Critical couplings of the Woods–Saxon well of radius 12, from Birman–Schwinger traces

In the continuum in three dimensions, H = −∇² − g v(r) (ħ = 1, mass ½), with v(r) = 1/(1 + e^(r − 12)). Bound states with ℓ = 3 appear at couplings g₁ < g₂ < …. Bound the first two from the sums Tₙ = Σⱼ gⱼ⁻ⁿ, then repeat for ℓ = 4 and for ℓ = 5.

Bounds are rounded outwards (lower ones down, upper ones up). Percentages come from the printed numbers.

At zero energy the radial function is r³f, with f″ + 8f′/r = −g v f and f(0) = 1. It decays when the Jost function D(g) = f(∞) vanishes. Expanding f = Σ(−g)ⁿfₙ gives f₀ = 1 and fₙ₊₁(r) = ∫₀^r s v(s) [1 − (s/r)⁷] fₙ(s) ds/7, and these nested integrals were enclosed with piecewise Taylor polynomials in 1.0 s. With D = Σ(−g)ⁿdₙ:

d₁ = ∫ r v dr/7 ≈ 10.52070
d₂ ≈ 44.60602, d₃ ≈ 105.7213, d₄ ≈ 161.9064, d₅ ≈ 174.3019, d₆ ≈ 139.4912

Decimals are shown rounded, and later steps use unrounded values. D is the determinant Π(1 − g/gⱼ) of a positive kernel, so T₁ = d₁, T₂ = d₁T₁ − 2d₂, and so on by Newton's identities:

T₂ ≈ 110.68521 − 89.21203 ≈ 21.47318
T₃ ≈ 225.91299 − 469.28668 + 317.16393 ≈ 73.79024
T₄ ≈ 776.3253 − 957.8331 + 1112.2626 − 647.6255 ≈ 283.1293
T₅ ≈ 1125.544, T₆ ≈ 4533.636

Positivity means Tₙ^(−1/n) < g₁ < Tₙ₋₁/Tₙ. By Bonferroni's inequalities, the first zero of D cut off at order n is a lower bound for odd n and an upper one for even n. A validated node count gives 0.246067 < g₁ < 0.246068, and brackets give each printed bound's relative error, from the middle of that interval.

n | Tₙ^(−1/n) | Tₙ₋₁/Tₙ | zero at order n
1 | 0.095 (61%) | none | 0.095 (61%)
2 | 0.215 (13%) | 0.490 (99%) | none
3 | 0.2384 (3.1%) | 0.292 (19%) | 0.165 (33%)
4 | 0.2437 (0.96%) | 0.261 (6.1%) | none
5 | 0.24531 (0.31%) | 0.2516 (2.2%) | 0.225 (8.6%)
6 | 0.24580 (0.11%) | 0.2483 (0.91%) | 0.2544 (3.4%)

Four traces also define a 2×2 Ritz problem, (T₁ − gT₂)(T₃ − gT₄) = (T₂ − gT₃)², or g² − 2.196685g + 0.4966661 = 0. Its roots G₁ ≈ 0.255911 and G₂ ≈ 1.9408 give g₁ ≤ 0.2560, 1.5 times closer than T₃/T₄, and g₂ ≤ 1.95. Taking G₂⁻⁴ ≈ 0.0705 out of T₄ raises that trace's bound from 0.243783 to g₁ ≥ 0.243798, which removes 0.66% of its error. Taking G₁⁻³ ≈ 59.667 out of T₃ gives g₂ ≥ 0.413, which is 28% below the node count's g₂ ≈ 0.57446.

For ℓ = 4, the kernel is [1 − (s/r)⁹]/9:
d₁ = ∫ r v dr/9 ≈ 8.182770
d₂ ≈ 28.26548, d₃ ≈ 56.34294, d₄ ≈ 74.27144
T₂ ≈ 66.95772 − 56.53096 ≈ 10.42676
T₃ ≈ 85.31977 − 231.2899 + 169.0288 ≈ 23.05867
T₄ ≈ 188.68380 − 294.71736 + 461.04133 − 297.08576 ≈ 57.92201
Then g² − 3.232925g + 1.107009 = 0, so 0.3625 ≤ g₁ ≤ 0.390 and, from T₃, 0.547 ≤ g₂ ≤ 2.85.

For ℓ = 5, the kernel is [1 − (s/r)¹¹]/11:
d₁ = ∫ r v dr/11 ≈ 6.694993
d₂ ≈ 19.50268, d₃ ≈ 33.52385, d₄ ≈ 38.76633
T₂ ≈ 44.8229373 − 39.0053547 ≈ 5.817583
T₃ ≈ 38.9486769 − 130.5702972 + 100.5715626 ≈ 8.949942
T₄ ≈ 59.91981 − 113.45844 + 224.44198 − 155.06532 ≈ 15.83803
Then g² − 4.483330g + 2.166176 = 0, so 0.501 ≤ g₁ ≤ 0.551 and, from T₃, 0.695 ≤ g₂ ≤ 3.94.

In these two cases node counts give g₁ ≈ 0.36811 and 0.51259, and g₂ ≈ 0.76267 and 0.97357, so g₂/g₁ goes from 2.33 to 2.07 and 1.90. Bargmann's 1/T₁ now falls short of g₁ by 67% and 71%, and T₂^(−1/2) by 16% and 19%. These intervals don't order the second ℓ = 3 level and the first ℓ = 5 level, which the node count puts at g ≈ 0.57446 and 0.51259.